Partition function of an Ising antiferromagnet on a random cubic graph

Spins σ = ±1 on sites a to l have H = −ΣJσσ′ over 18 bonds.
J = −1: ab, ad, ag, bc, be, cd, cl, di, eg, ek, fh, fi, fj, gl, hk, hl, ij, jk
Bound ln Z at kT = 2.

Bounds are rounded outwards (lower ones down, upper ones up), and the gaps between them come from the printed numbers.

As a trial state, keep only the tree ab, ad, ag, bc, be, di, ek, fh, fj, hk, hl. Correlations multiply along it, with t = tanh(1/2) = 0.4621, so the other bonds' J⟨σσ⟩ are: cd via ba, t³; cl via bekh, t⁵; eg via ba, t³; fi via hkebad, t⁷; gl via abekh, −t⁶; ij via dabekhf, −t⁸; jk via fh, t³. Gibbs–Bogoliubov adds (3t³ + t⁵ − t⁶ + t⁷ − t⁸)/T to 12 ln 2 + 11 ln cosh(1/2), so ln Z ≥ 9.793. Retuning the tree's correlations gives 9.881, with ab moving most, to −0.70.

If a random tree contains each bond with probability ρ, then H is the mean of tree models with couplings J/ρ, and convexity bounds ln Z from above. With the two trees
ab, ad, ag, cd, cl, di, eg, fh, fi, hk, jk
ab, ad, bc, be, cl, ek, fh, fj, gl, hl, ij
equally likely, ln Z ≤ 12 ln 2 + 4 ln cosh(1/2) + 7 ln cosh(1) ≤ 11.835. Over all 7,485 spanning trees, ρ is the effective resistance: it runs from about 0.54 on fj to about 0.71 on di. The unrounded values give 11.659.

Any n sites can hold Σρ ≤ n − 1, and within that limit the best ρ evens out |J|/ρ. The densest part is the whole graph, with Σ|J| = 18 for eleven tree bonds. So ln Z ≤ 12 ln 2 + 11 ln cosh(9/11) ≤ 11.650, whatever the signs.

Splitting Z by the relative signs of some spins merges them into one, which feels the sum of their fields. Each line bounds one branch's ln Z with its own best ρ, after any constant ΣJσσ′/T among the merged spins.
f = i: field −d − h − 2j; −1/2 + 11 ln 2 + ln cosh(1) + 9 ln cosh(5/6) ≤ 10.378
f = −i: field d − h; 1/2 + 11 ln 2 + 9 ln cosh(7/9) + ln cosh(1/2) ≤ 10.730
f = i = k: field −d − e − 2h − 3j; −1/2 + 10 ln 2 + ln cosh(3/2) + ln cosh(1) + 7 ln cosh(6/7) ≤ 10.0279
f = i = −k: field −d + e − j; −1/2 + 10 ln 2 + 7 ln cosh(11/14) + 2 ln cosh(1/2) ≤ 8.6410
f = −i = k: field d − e − 2h − j; 1/2 + 10 ln 2 + ln cosh(1) + 7 ln cosh(6/7) + ln cosh(1/2) ≤ 10.2925
f = −i = −k: field d + e + j; 1/2 + 10 ln 2 + 7 ln cosh(11/14) + 2 ln cosh(1/2) ≤ 9.6410
f = i = k = j: field −d − e − 2h; −2 + 9 ln 2 + ln cosh(1) + 7 ln cosh(6/7) ≤ 6.97923
f = i = k = −j: field −d − e − 2h; 1 + 9 ln 2 + ln cosh(1) + 7 ln cosh(6/7) ≤ 9.97923
f = i = −k = j: field −d + e; −1 + 9 ln 2 + 7 ln cosh(11/14) + ln cosh(1/2) ≤ 7.32772
f = i = −k = −j: field −d + e; 9 ln 2 + 7 ln cosh(11/14) + ln cosh(1/2) ≤ 8.32772
f = −i = k = j: field d − e − 2h; 9 ln 2 + ln cosh(1) + 7 ln cosh(6/7) ≤ 8.97923
f = −i = k = −j: field d − e − 2h; 1 + 9 ln 2 + ln cosh(1) + 7 ln cosh(6/7) ≤ 9.97923
f = −i = −k = j: field d + e; 1 + 9 ln 2 + 7 ln cosh(11/14) + ln cosh(1/2) ≤ 9.32772
f = −i = −k = −j: field d + e; 9 ln 2 + 7 ln cosh(11/14) + ln cosh(1/2) ≤ 8.32772
The table sums Z over these branches and those of further splits, giving each its own retuned tree for the lower bound. The spins are picked greedily for the upper bound, in an untimed search. Gaps are relative to ln Z − 12 ln 2, which by enumeration is 2.103.
spins merged | ln Z ≥ | ln Z ≤ | gap | time
fi | 9.948 | 11.263 | 63% | 0.1 s
fik | 10.007 | 11.201 | 57% | 0.2 s
fikj | 10.031 | 11.201 | 56% | 0.4 s
fikja | 10.204 | 11.206 | 48% | 0.6 s
fikjae | 10.319 | 10.820 | 24% | 0.6 s
fikjael | 10.388 | 10.713 | 15% | 1 s
fikjaelc | 10.421 | 10.422 | 0.048% | 0.2 s

Of one ring of 3 bonds, that one is frustrated; of three rings of 4 bonds, none is frustrated. Enumeration gives the levels −14 (×2), −12 (×10), −10 (×50), −8 (×146), … and ln Z = 10.421. Bethe's choice ρ = 1 gives 10.480, which the bounds already show to be too high. At other temperatures, without branching, ln Z is bounded as follows.
T | tree ≥ | exact | reweighted ≤
8 | 8.40 | 8.46 | 8.55
4 | 8.67 | 8.87 | 9.22
1 | 15.28 | 15.56 | 19.11
1/2 | 28.77 | 28.79 | 36.71